Energy bounds for the spin-1 XXZ chain with bonds from the substitution A → AAB, B → ABA

An infinite chain has spins Sₙ of length 1 (ħ = 1). A bond of type A adds SˣₙSˣₙ₊₁ + SʸₙSʸₙ₊₁ + 2 SᶻₙSᶻₙ₊₁ to H, and one of type B adds 0.5 (SˣₙSˣₙ₊₁ + SʸₙSʸₙ₊₁) + SᶻₙSᶻₙ₊₁. The letters are those of the infinite word that A → AAB, B → ABA generates. Bound the ground-state energy per site, e.

Bounds are rounded outwards (lower ones down, upper ones up). Gaps come from the printed bounds.

The word begins AABAABABAAABAABABAAABABA. The letter counts transform by [[2, 2], [1, 1]], with leading eigenvalue 3, so A and B have frequencies 2/3 and 1/3. Counting longer words in the substituted ones gives theirs likewise. Share each term equally among the windows of three spins that hold it. H is the sum of the windows' operators, so e is at least the mean of their lowest levels.

bonds | frequency | operator | lowest level
AA | 1/3 | 0.5 (Sˣ₁Sˣ₂ + Sʸ₁Sʸ₂) + Sᶻ₁Sᶻ₂ + 0.5 (Sˣ₂Sˣ₃ + Sʸ₂Sʸ₃) + Sᶻ₂Sᶻ₃ | −2.25941
AB | 1/3 | 0.5 (Sˣ₁Sˣ₂ + Sʸ₁Sʸ₂) + Sᶻ₁Sᶻ₂ + 0.25 (Sˣ₂Sˣ₃ + Sʸ₂Sʸ₃) + 0.5 Sᶻ₂Sᶻ₃ | −(3 + √15)/4 ≈ −1.71825
BA | 1/3 | 0.25 (Sˣ₁Sˣ₂ + Sʸ₁Sʸ₂) + 0.5 Sᶻ₁Sᶻ₂ + 0.5 (Sˣ₂Sˣ₃ + Sʸ₂Sʸ₃) + Sᶻ₂Sᶻ₃ | −(3 + √15)/4 ≈ −1.71825

So e ≥ −1.8987.

On four spins equal shares give −1.8966. Shares may depend on the word, if they still add up along the chain. These optimized and rounded ones do better:

bonds | frequency | operator | lowest level
AAA | 1/9 | 0.35 (Sˣ₁Sˣ₂ + Sʸ₁Sʸ₂) + 0.3 Sᶻ₁Sᶻ₂ + 0.3 (Sˣ₂Sˣ₃ + Sʸ₂Sʸ₃) + 1.4 Sᶻ₂Sᶻ₃ + 0.35 (Sˣ₃Sˣ₄ + Sʸ₃Sʸ₄) + 0.3 Sᶻ₃Sᶻ₄ | −2.2174
AAB | 2/9 | 0.35 (Sˣ₁Sˣ₂ + Sʸ₁Sʸ₂) + 0.3 Sᶻ₁Sᶻ₂ + 0.45 (Sˣ₂Sˣ₃ + Sʸ₂Sʸ₃) + 1.6 Sᶻ₂Sᶻ₃ + 0.2 (Sˣ₃Sˣ₄ + Sʸ₃Sʸ₄) + 0.15 Sᶻ₃Sᶻ₄ | −2.2598
ABA | 1/3 | 0.2 (Sˣ₁Sˣ₂ + Sʸ₁Sʸ₂) + 0.1 Sᶻ₁Sᶻ₂ + 0.1 (Sˣ₂Sˣ₃ + Sʸ₂Sʸ₃) + 0.7 Sᶻ₂Sᶻ₃ + 0.2 (Sˣ₃Sˣ₄ + Sʸ₃Sʸ₄) + 0.1 Sᶻ₃Sᶻ₄ | −1.0329
BAA | 2/9 | 0.2 (Sˣ₁Sˣ₂ + Sʸ₁Sʸ₂) + 0.15 Sᶻ₁Sᶻ₂ + 0.45 (Sˣ₂Sˣ₃ + Sʸ₂Sʸ₃) + 1.6 Sᶻ₂Sᶻ₃ + 0.35 (Sˣ₃Sˣ₄ + Sʸ₃Sʸ₄) + 0.3 Sᶻ₃Sᶻ₄ | −2.2598
BAB | 1/9 | 0.2 (Sˣ₁Sˣ₂ + Sʸ₁Sʸ₂) + 0.15 Sᶻ₁Sᶻ₂ + 0.6 (Sˣ₂Sˣ₃ + Sʸ₂Sʸ₃) + 1.8 Sᶻ₂Sᶻ₃ + 0.2 (Sˣ₃Sˣ₄ + Sʸ₃Sʸ₄) + 0.15 Sᶻ₃Sᶻ₄ | −2.3492

So e ≥ −1.8561.

From above, cut the chain into blocks in symmetrized ground states, so that cut bonds average to zero. For example, open blocks have ground energies −2.732 for A, −1.366 for B, −6.762 for AAA, −5.587 for AAB, −5.883 for ABA and −4.449 for BAB. Optimized cuts give e ≤ −1.264 for blocks of up to 2 spins, −1.556 for 4, −1.657 for 6, −1.683 for 8 and −1.723 for 10. With up to six, the main blocks are ABAAA (30% of the spins), AABAA (22%) and AABA (18%). After 6 substitutions A and B become blocks of 729 and 729 spins that tile the chain with the frequencies of A and B. On them, matrix-product states of bond dimension 16 have energies of at most −1327.23 and −1328.37, so the mean energy over the mean length gives e ≤ −1.8211.

In the optimized lower bounds below, each window may pass to the next any operator on their common spins, which can beat the shares printed above. A gap is the distance to −1.8211, as a fraction of |e| ≈ 1.8211.

spins | words | equal shares | gap | optimized | gap | time
3 | 3 | −1.8987 | 4.3% | −1.870 | 2.7% | 0.2 s
4 | 5 | −1.8966 | 4.1% | −1.853 | 1.8% | 1 s
5 | 7 | −1.863 | 2.3% | −1.8289 | 0.43% | 9 s

Hence −1.8289 ≤ e ≤ −1.8211. The lower bound comes from the optimized windows of five spins in this table, by a separate certificate that is not printed.